Stretching zero-point energy of ClPO

Consider the 2 bonds of ClPO, leaving out all other motion: 1 is P–Cl (2.090 Å, a = 1.51 Å⁻¹); 2 is O–P (1.464 Å, a = 2.04 Å⁻¹). With Δrᵢ a bond's extension and aᵢ its Morse parameter, let xᵢ = aᵢΔrᵢ ∈ ℝ, pᵢ = −i∂/∂xᵢ and yᵢ = 1 − exp(−xᵢ). Wilson's kinetic matrix and B3LYP/def2-TZVPP force constants, rounded and without couplings under 0.4%, give symmetric matrices g and f. In cm⁻¹, H = p·gp + y·fy, with

p·gp = 2.34p₁² + 6.65p₂² − 1.2p₁p₂,
y·fy = 23000y₁² + 63400y₂² + 6600y₁y₂.

Bound its lowest eigenvalue E. All claims are about this model, not about experiment.

Bounds, including any figure marked "at least" or "at most", are rounded outwards (lower ones down, upper ones up); within lower bounds, ε and d·η/2 are rounded up, and the bonds' energies down, while the full N is shrunk slightly. The percentages below come from the printed numbers.

Uncoupled, each bond would be a Morse oscillator with energy √(gᵢᵢfᵢᵢ) − gᵢᵢ/4, in all 231.406 + 647.653 = 879.059. Since |2gᵢⱼpᵢpⱼ| ≤ ε(gᵢᵢpᵢ² + gⱼⱼpⱼ²) for ε = |gᵢⱼ|/√(gᵢᵢgⱼⱼ), and likewise for f, paying for the cross terms leaves the shares (0.847, 0.847) of the gᵢᵢ and (0.913, 0.913) of the fᵢᵢ. So E ≥ 203.51 + 569.58 = 773.09, and with one quantum in bond 1 the next level is at least 1177.14.

Completing a square with any vector field F(x) gives p·gp ≥ div F − F·g⁻¹F. Take F = N(y − η) for a matrix N with diagonal d, so that div F = Σdᵢ(1 − yᵢ), and put η = f⁻¹d/2. What remains is a quadratic form, and

E ≥ tr N − d·η/2 whenever f − Nᵀg⁻¹N ⪰ 0.

For N = diag(217.6, 631.6) that matrix has the pivots 2290, 16.6, and E ≥ 849.2 − 1.95. The choice N = √(gf) makes the matrix vanish. Its trace is half the sum of the harmonic frequencies 458.3, 1294.5, which before their rounding is at least 876.4255. It has d = (228.39, 648.04) and η = (0.00426, 0.00489), whose unrounded values give d·η/2 ≤ 2.0710. A rounded version that passes the test exactly is N = [228.38, −34.59; 9.29, 648.02], which gives 874.329.

From above, take the product of exp(−bᵢ(1 − mᵢ)xᵢ + bᵢyᵢ), with b = (99.14, 97.64) and means ⟨y⟩ = m = (0.00434, 0.00489). Its energy is 438.56 (kinetic) + 438.57 (variances) + 2.09 (m·fm). Ritz's method multiplies it by polynomials in y. Each distance below is to the best opposite bound, 874.36168 or 874.36181, relative to the anharmonic correction 2.0710.

method | bound | distance | time
N diagonal | ≥ 847.25 | 1310% | 20 ms
N full (4 entries) | ≥ 874.3545 | 0.35% | 2 ms
degree 0 (1 function) | ≤ 879.3 | 238% | 20 ms
degree 2 (6 functions) | ≤ 874.408 | 2.2% | 20 ms
degree 4 (15 functions) | ≤ 874.36241 | 0.035% | 20 ms
degree 6 (28 functions) | ≤ 874.36181 | 0.0063% | 20 ms

Temple's inequality, with the variance 0.03521 at degree 6 and the next level's bound 1177.14, gives E ≥ 874.36168. That beats the full N. So 874.36168 ≤ E ≤ 874.36181 for ClPO, and the uncoupled value is too high by at least 4.6.

Relative to the diagonal, bonds 1 and 2 are coupled by −0.152 in g and 0.086 in f, and their y's have correlation −0.105 in the Ritz state. Ignoring it costs at most 28 from below (N diagonal) and at most 5.0 from above (a product).

Gaps and ratios use the printed bounds unless stated. Intermediate decimals and uncertified values are each rounded from full precision. The final lower bound is from Temple's inequality. The rounded N that is printed proves less.